An infinite square sheet of Tl, with a cell of 5.9 bohr and model ions

The sheet has two perpendicular axes of 5.9 bohr, and each cell holds Tl at (0, 0, 0), given as two fractions of those axes and a height z in bohr. The atoms are clamped model ions, with Z = 3, r_c = 1.15 for Tl. They repel as point charges, and attract an electron by −Z[erf(2r/r_c + 2) + erf(2r/r_c − 2)]/2r. Electrons, N = 3 per cell, move in all of three-dimensional space with kinetic energy p²/2 and repulsion 1/r (atomic units). Bound the ground-state energy per cell, e, in the limit of large periodic supercells. Then do the same for a second geometry (triangular sheet), with N = 3. That sheet has two axes of 6.1 bohr at 120°, and each cell holds Tl at (0, 0, 0), given as two fractions of those axes and a height z in bohr.

Bounds are rounded outwards (lower ones down, upper ones up). Gaps, percentages and bounds on energy differences come from the printed numbers.

From below. Replace the repulsion by erf(r/s)/r with s = 2.4, which is smaller and has a positive Fourier transform. Its energy then lies above its tangent at any reference charge (Onsager). Neutralize each ion by Gaussian clouds ∝ exp(−r²/w²), with the charges 3 (w = 2.3). The electrons become independent, and a cloud of charge q adds q erf(r/√(w² + s²))/r to its ion's potential, which makes it short-ranged:

r | 0.7 | 1 | 3 | 5 | 7
Tl | 0.43 | −0.080 | −0.20 | −0.020 | −0.0012

The constants per cell are −N/(s√π) = −0.7052 for the electrons' self-energy, −1.2562 for the clouds', and 0.1267 from the leftover repulsions Σqq′ erfc(d/√(w² + w′² + s²))/d between sites at distance d. They come from these pairs, at unrounded d:

pair | d | number per cell | energy
Tl–Tl | 5.900 | 2 | 0.1190
Tl–Tl | 8.344 | 2 | 0.0076
others | – | – | 7×10⁻⁵

Neumann walls can only lower the levels, so cut space at a centred slab of thickness 12. Outside it the potential exceeds −0.0064, so nothing there lies below the Fermi level, −0.0689. Each screened ion's potential is negative from the walls on, so adding its mirror images lowers the potential inside and makes it periodic. Those bands are certified with 537 cosine and plane waves, where a Schur complement for the others costs 0.00040, and on 169 k-points, where concavity in k costs 0.0050. With both allowances they sum to at least −0.5820, and the occupied ones, with all but the farthest waves' part of that complement, are:

band | parity | near k = 0 | sampled range | electrons | energy
1 | even in z | −0.322 | −0.322 to −0.090 | 2 | −0.4753
2 | even in z | 0.028 | −0.148 to 0.052 | 0.71 | −0.0773
3 | odd in z | −0.095 | −0.095 to 0.118 | 0.29 | −0.0242
The energies total −0.5768. Concavity, the farthest waves and rounding take off another 0.0052.

From above. Take Bloch orbitals that vanish on the walls (492 waves, periodic parts frozen around each of 49 k-points). Confining the electric field to the slab can only raise its energy (Thomson), which bounds the electrostatics by an Ewald sum over mirror images, whose cores only repel. The freezing damps exchange at separation r by no more than a factor 1 − (r/22)², and what lies beyond is negative and dropped.

trial state | kinetic | ions and Hartree ≤ | exchange ≤ | e ≤ | time
unpolarized | 0.6209 | −1.9267 | −0.5444 | −1.850 | 5 s

The lower bound depends on the clouds as follows, each with its own s. The sums list the three constants in the order above, and gaps are relative to the trial state's exchange energy.

clouds | s | constants + bands | e ≥ | gap to −1.850, over 0.5444 | time
points (w = 0) | 3.2 | −0.5289 − 1.5868 + 0.0283 − 0.4878 | −2.576 | 133% | 0.5 s
3 (w = 2.3) | 2.4 | −0.7052 − 1.2562 + 0.1267 − 0.5820 | −2.417 | 104% | 0.6 s

At fixed clouds, s trades two losses, measured here in the best trial state: the dropped repulsion erfc(r/s)/r, mirror images included, and the energy of the density's fluctuations about its mean.

s | dropped repulsion | fluctuations | constants + bands | e ≥
1.1 | 0.0484 | 1.04 | −1.5387 − 1.4788 + 0.0473 − 0.1048 | −3.075
1.7 | 0.118 | 0.538 | −0.9956 − 1.3835 + 0.0730 − 0.2494 | −2.556
2.4 | 0.241 | 0.302 | −0.7052 − 1.2562 + 0.1267 − 0.5820 | −2.417
3 | 0.377 | 0.203 | −0.5642 − 1.1475 + 0.1979 − 0.9475 | −2.462
3.6 | 0.540 | 0.146 | −0.4702 − 1.0466 + 0.2944 − 1.3596 | −2.582

The walls can also be moved in. The spreads are the electrons' uncertified rms z.

slab | potential outside ≥ | e ≥ (Neumann) | spread | e ≤ (Dirichlet) | spread
7 | −0.14 | −2.530 | some at the floor | −1.758 | 1.23
10 | −0.024 | −2.426 | 1.74 | −1.837 | 1.52
12 | −0.0064 | −2.417 | 1.68 | −1.850 | 1.58

So −2.417 ≤ e ≤ −1.850, a gap of 0.189 per electron. Per cell it is 104% of the trial exchange energy and 31% of the upper bound's size. Narrowing the slab to 7 costs 0.113 below and 0.092 above, and there the proved floor outside, which is not sharp, limits the Fermi level. At s = 2.4 the two losses make up 42.5% and 53.3% of the gap, and the band sum's allowances 1.0%, which leaves 3.2% for the rest.

The second sheet. With s = 2.4 and the clouds 3 (w = 2.3), the pair terms include 0.1453 from 3 Tl–Tl at 6.100 and 0.0006 from 3 Tl–Tl at 10.57. In a slab of 12, the floor outside is −0.0067 and the bands fill to −0.0840:

band | parity | near k = 0 | sampled range | electrons | energy
1 | even in z | −0.347 | −0.347 to −0.141 | 2 | −0.5028
2 | even in z | 0.020 | −0.154 to 0.058 | 0.71 | −0.0825
3 | odd in z | −0.109 | −0.109 to 0.078 | 0.27 | −0.0263
4 | even in z | 0.290 | −0.098 to 0.290 | 0.02 | −0.0017
The energies total −0.6133. Concavity, the farthest waves and rounding take off another 0.0033.

trial state | kinetic | ions and Hartree ≤ | exchange ≤ | e ≤ | time
unpolarized | 0.6108 | −1.9265 | −0.5437 | −1.859 | 9 s

clouds | s | constants + bands | e ≥ | gap to −1.859, over 0.5437 | time
points (w = 0) | 3.1 | −0.5460 − 1.6380 + 0.0239 − 0.4362 | −2.597 | 136% | 0.5 s
3 (w = 2.3) | 2.4 | −0.7052 − 1.2562 + 0.1459 − 0.6166 | −2.433 | 106% | 0.5 s

s | dropped repulsion | fluctuations | constants + bands | e ≥
1.1 | 0.0487 | 1.04 | −1.5387 − 1.4788 + 0.0531 − 0.1080 | −3.073
1.7 | 0.121 | 0.538 | −0.9956 − 1.3835 + 0.0831 − 0.2615 | −2.558
2.4 | 0.249 | 0.302 | −0.7052 − 1.2562 + 0.1459 − 0.6166 | −2.433
3 | 0.394 | 0.204 | −0.5642 − 1.1475 + 0.2288 − 1.0075 | −2.491
3.6 | 0.568 | 0.147 | −0.4702 − 1.0466 + 0.3399 − 1.4515 | −2.629

slab | potential outside ≥ | e ≥ (Neumann) | spread | e ≤ (Dirichlet) | spread
7 | −0.15 | −2.544 | some at the floor | −1.760 | 1.23
10 | −0.025 | −2.441 | 1.68 | −1.844 | 1.58
12 | −0.0067 | −2.433 | 1.64 | −1.859 | 1.65

So −2.433 ≤ e ≤ −1.859, a gap of 0.191 per electron. Per atom, the second energy minus the first lies between −0.583 and 0.558, though the upper bounds alone differ by −0.009.